Temple and Lehmann bounds for a harmonic trap with a soft Coulomb centre in the s wave

In the continuum in three dimensions, H = −½∇² + V(r) (ħ = 1, unit mass), with V(r) = r²/2 − 4/√(1 + r²). Bound the lowest level E with ℓ = 0, using N-term polynomials in r times r e^(−1.5r) or in r² times r e^(−0.7r²) as reduced radial functions. Errors are relative to the kinetic energy.

Bounds are rounded outwards (lower ones down, upper ones up), and Temple's parameter ρ is rounded down. Errors and the gap come from the printed numbers.

Temple's bound, E ≥ ⟨H⟩ − σ²/(ρ − ⟨H⟩) with σ² = ⟨H²⟩ − ⟨H⟩², follows from (H − E)(H − ρ) ≥ 0. It needs a ρ above ⟨H⟩ and no higher than the rest of this sector's spectrum. Interval arithmetic shows V ≥ 5.5812 − 0.002213055/sinh²(0.39r) − 9.351108 sech²(0.39r). That Pöschl–Teller potential, a constant plus ½[α²s(s − 1)/sinh²(αr) − α²b(b + 1) sech²(αr)] with α = 0.39, s = 0.97 and b = 10.6, adds ½[−α²(b − s − 2n)²] to that constant for n nodes. It therefore has its second level at 5.5812 + ½[−(0.39·7.63)²] ≈ 1.154, so take ρ = 1.1. For reference, node counting gives −1.35610940 < E < −1.35610939, with a kinetic energy near 1.10. The tables give the N-term Ritz upper bound, that state's variance and Temple bound, and Lehmann's lower bound. Brackets give errors from the middle of the node count's interval.

For u = r e^(−1.5r), Hu/u = 1.5/r − 1.125 + 0.5r² − 4/√(1 + r²). ⟨1/r⟩ = 3/2 = 1.5, ⟨r²⟩ = 4/3 ≈ 1.33333 and ⟨1/√(1 + r²)⟩ ≈ 0.728536, so ⟨H⟩ ≈ −1.12248. The square is 2.25/r² − 3.375/r + 1.265625 + 1.5r − 1.125r² + 0.25r⁴ − 12/(r√(1 + r²)) + 9/√(1 + r²) − 4r²/√(1 + r²) + 16/(1 + r²), so ⟨H²⟩ ≈ 10.1250 − 5.0625 + 1.2656 + 1.5000 − 1.5000 + 1.1111 − 14.9667 + 6.5568 − 2.9486 + 8.9371 ≈ 5.018 and σ² ≈ 3.758. Temple subtracts 3.758/2.222 ≈ 1.691.
With u normalized and ru added, the matrices of 1, H and H² are S ≈ [[1, 1], [1, 1.33333]], H ≈ [[−1.12248, −1.0507], [−1.0507, −0.226372]] and G ≈ [[5.01791, 0.64564], [0.64564, 5.62392]]. From the unrounded entries, Ritz's equation is λ² − 1.13515λ − 2.54959 ≈ 0. Lehmann's bound, the best Temple bound in the span, is the root below ρ of det(G − ρH − λ(H − ρS)), here λ² − 18.4176λ − 38.8017 ≈ 0.
N | Ritz | its σ² | its Temple bound | Lehmann
1 | −1.12 (21%) | 3.76 | −2.82 (133%) | −2.82 (133%)
2 | −1.12 (21%) | 4.33 | −3.08 (157%) | −1.91 (50%)
3 | −1.280 (6.9%) | 0.813 | −1.63 (25%) | −1.419 (5.7%)
4 | −1.346 (0.92%) | 0.258 | −1.452 (8.7%) | −1.384 (2.5%)
6 | −1.3514 (0.43%) | 0.226 | −1.444 (8.0%) | −1.3656 (0.86%)
8 | −1.35593 (0.016%) | 0.00700 | −1.3588 (0.24%) | −1.35698 (0.079%)
At N = 8 (2.4 s), the Ritz state's innermost 1% of probability carries 29% of σ², and its outermost 1% carries 63%.

For u = r e^(−0.7r²), Hu/u = 2.1 − 0.48r² − 4/√(1 + r²). ⟨r²⟩ = 15/14 ≈ 1.0714286 and ⟨1/√(1 + r²)⟩ ≈ 0.73354138, so ⟨H⟩ ≈ −1.3484512. The square is 4.41 − 2.016r² + 0.2304r⁴ − 16.8/√(1 + r²) + 3.84r²/√(1 + r²) + 16/(1 + r²), so ⟨H²⟩ ≈ 4.4100000 − 2.1600000 + 0.4408163 − 12.3234951 + 2.6048701 + 8.8849462 ≈ 1.857138 and σ² ≈ 0.038817. Temple subtracts 0.038817/2.4485 ≈ 0.01585.
Adding r²u gives S ≈ [[1, 1.07143], [1.07143, 1.91327]], H ≈ [[−1.34845, −1.38177], [−1.38177, −0.441841]] and G ≈ [[1.85714, 1.9994], [1.9994, 3.46973]]. From the unrounded entries, Ritz's equation is λ² + 0.07950092λ − 1.716303 ≈ 0. Lehmann's is λ² − 0.5307333λ − 2.583258 ≈ 0.
N | Ritz | its σ² | its Temple bound | Lehmann
1 | −1.34845 (0.70%) | 0.03882 | −1.3644 (0.75%) | −1.3644 (0.75%)
2 | −1.35043 (0.52%) | 0.0328 | −1.3639 (0.71%) | −1.3637 (0.69%)
3 | −1.35544 (0.061%) | 0.00611 | −1.3580 (0.17%) | −1.3576 (0.14%)
4 | −1.3559135 (0.018%) | 0.002301 | −1.35686 (0.068%) | −1.35683 (0.066%)
6 | −1.356092 (0.0016%) | 0.000290 | −1.35622 (0.010%) | −1.356210 (0.0091%)
8 | −1.3561073 (0.00019%) | 0.0000485 | −1.356128 (0.0017%) | −1.356127 (0.0016%)
At N = 8 (2.1 s), the Ritz state's innermost 1% of probability carries 11% of σ², and its outermost 1% carries 23%. The node count's ρ = 1.23 would take Lehmann's bound to −1.356126 (0.0015%).

With ρ = 1.1, the tables give at best −1.356127 ≤ E ≤ −1.3561073, a gap of 0.0018%.